Quantum bond vibrations in a C₁₃H₁₁⁻ skeleton with one five-membered ring and one six-membered ring

In a Su–Schrieffer–Heeger model without Coulomb terms, 14 π electrons in all, each of spin ½, move on 13 carbon atoms, bonded along 1–2–3–4–5–6–7–8–3, 2–9–10–11–12–13–9. The one-electron matrix h has −t on each of the 14 bonds, and each t is the coordinate of its own untruncated oscillator, with the potential (t − 1)²/κ and the quantum ω. In units of an unstrained bond's hopping, κ = 0.8 and ω = 0.1. Enclose the ground energy E, counted from the free oscillators' zero-point energy.

Bounds are rounded outwards (lower ones down, upper ones up), and both terms of a bond's energy are rounded so as to lower it. The tables' gaps come from the printed numbers.

At t = 1, det(x + h) = (x − 1)(x + 1)(x − 2)(x² + x − 1)(x⁸ + x⁷ − 9x⁶ − 8x⁵ + 23x⁴ + 15x³ − 19x² − 6x + 4). The occupied Hückel levels are −2.317, −2.000, −1.472, −1.000, −0.846, −0.618, −0.399, which before rounding give −17.305. A Lewis structure that doubles 2–9, 3–8, 4–5, 6–7, 10–11, 12–13, at t = 1.8, gives E ≤ −6·2.8 = −16.8.

At any geometry the electrons' energy is at least −tr|X| + μ, with X = h − μ, and tr|X| ≤ tr(A + XA⁻¹X)/2 for every matrix A > 0. That is quadratic in the t's, so H lies above a set of softened harmonic oscillators. For μ = 0 and a diagonal A, each atom adds −A/2. A bond gains −ct², with c the mean of 1/A on its two atoms, and its ground energy is −c/(1 − κc) + (ω/2)(√(1 − κc) − 1).
A = 2.3, as in McClelland's bound, gives E ≥ −13·1.15 − 14(0.6667 + 0.0097) = −24.4196. Better, take A = 1.7 on the one atom with one bond, 2.2 on the nine atoms with two bonds and 2.6 on the three atoms with three bonds:
one bond of type 1–3: c = 215/442, 1 − κc = 135/221, energy −0.7963 − 0.011
seven bonds of type 2–2: c = 5/11, 1 − κc = 7/11, energy −0.7143 − 0.0102
four bonds of type 2–3: c = 60/143, 1 − κc = 95/143, energy −0.6316 − 0.0093
two bonds of type 3–3: c = 5/13, 1 − κc = 9/13, energy −0.5556 − 0.0084
So E ≥ −(1·1.7 + 9·2.2 + 3·2.6)/2 − 1·0.8073 − 7·0.7245 − 4·0.6409 − 2·0.564 = −24.2204.

From above, relaxing the bonds to t = 1 + κp, with p the bond order, moves the levels to −3.36, −3.03, −2.21, −1.54, −1.31, −0.96, −0.69, at an elastic cost of 4.476. From the unrounded levels, that determinant gives E ≤ −21.753, and mixing in states with one phonon and one electron–hole pair gives E ≤ −21.797 (30 ms). The unrounded levels' HOMO–LUMO gap goes from 1.057 to 1.837. The tables give upper minus lower bound relative to the upper bound's gain over Hückel, here 4.492. The choice A = |X|, with μ at the Fermi level, makes the inequality exact at one geometry. At the relaxed one its diagonal is 1.53, 2.32, 2.29, 1.99, 2.05, 2.02, 2.05, 1.99, 2.26, 1.97, 2.01, 2.01, 1.97. The first two rows are worked above, and each later bound is a separate certificate with a full matrix A.
A | E ≥ | gap
a number | −24.4196 | 58%
by number of bonds | −24.2204 | 54%
|X| with every t ≈ 1.49 | −22.161 | 8.1%
|X| at the relaxed geometry | −21.945 | 3.3%
optimized (60 ms) | −21.943 | 3.3%

At the relaxed geometry the comparison potential touches the true one and is convex, so for classical nuclei that geometry is the global minimum (to 10⁻⁶ in energy). The optimized A leaves frequencies of 0.63, 0.65, 0.67, 0.67, 0.69, 0.72, 0.72, 0.75, 0.76, 0.77, 0.78, 0.80, 0.81, 0.83 times ω. Against the determinant it loses 0.190, 0.80% of that in the potential's minimum and 99.20% in zero-point energy, while the phonon admixture gains 0.044. Uncertified:
bonds | Hückel p | relaxed t | mean t in the lower bound
1–2 | 0.83 | 1.71 | 1.70
2–3 | 0.37 | 1.25 | 1.25
2–9 | 0.39 | 1.27 | 1.27
3–4, 3–8 | 0.62 | 1.51 | 1.50
4–5, 7–8 | 0.68 | 1.54 | 1.54
5–6, 6–7 | 0.66 | 1.53 | 1.52
9–10, 9–13 | 0.59 | 1.48 | 1.48
10–11, 12–13 | 0.67 | 1.54 | 1.53
11–12 | 0.63 | 1.50 | 1.50

one change | range of relaxed t | E ≥, relaxed A | E ≥, optimized A | E ≤ | gap
ω = 0.03 | as above | −21.812 | −21.811 | −21.767 | 0.99%
ω = 0.3 | as above | −22.327 | −22.313 | −21.875 | 9.6%
ω = 0.5 | as above | −22.709 | −22.671 | −21.943 | 16%
ω = 1 | as above | −23.663 | −23.530 | −22.083 | 30%
κ = 0.1 | 1.04 to 1.08 | −17.889 | −17.889 | −17.865 | 4.3%
κ = 0.2 | 1.07 to 1.17 | −18.471 | −18.471 | −18.426 | 4.0%
κ = 0.3 | 1.10 to 1.26 | −19.052 | −19.051 | −18.987 | 3.8%
κ = 1.2 | 1.34 to 2.08 | −24.255 | −24.252 | −24.053 | 2.9%
κ = 1.5 | 1.40 to 2.37 | −25.987 | −25.983 | −25.749 | 2.8%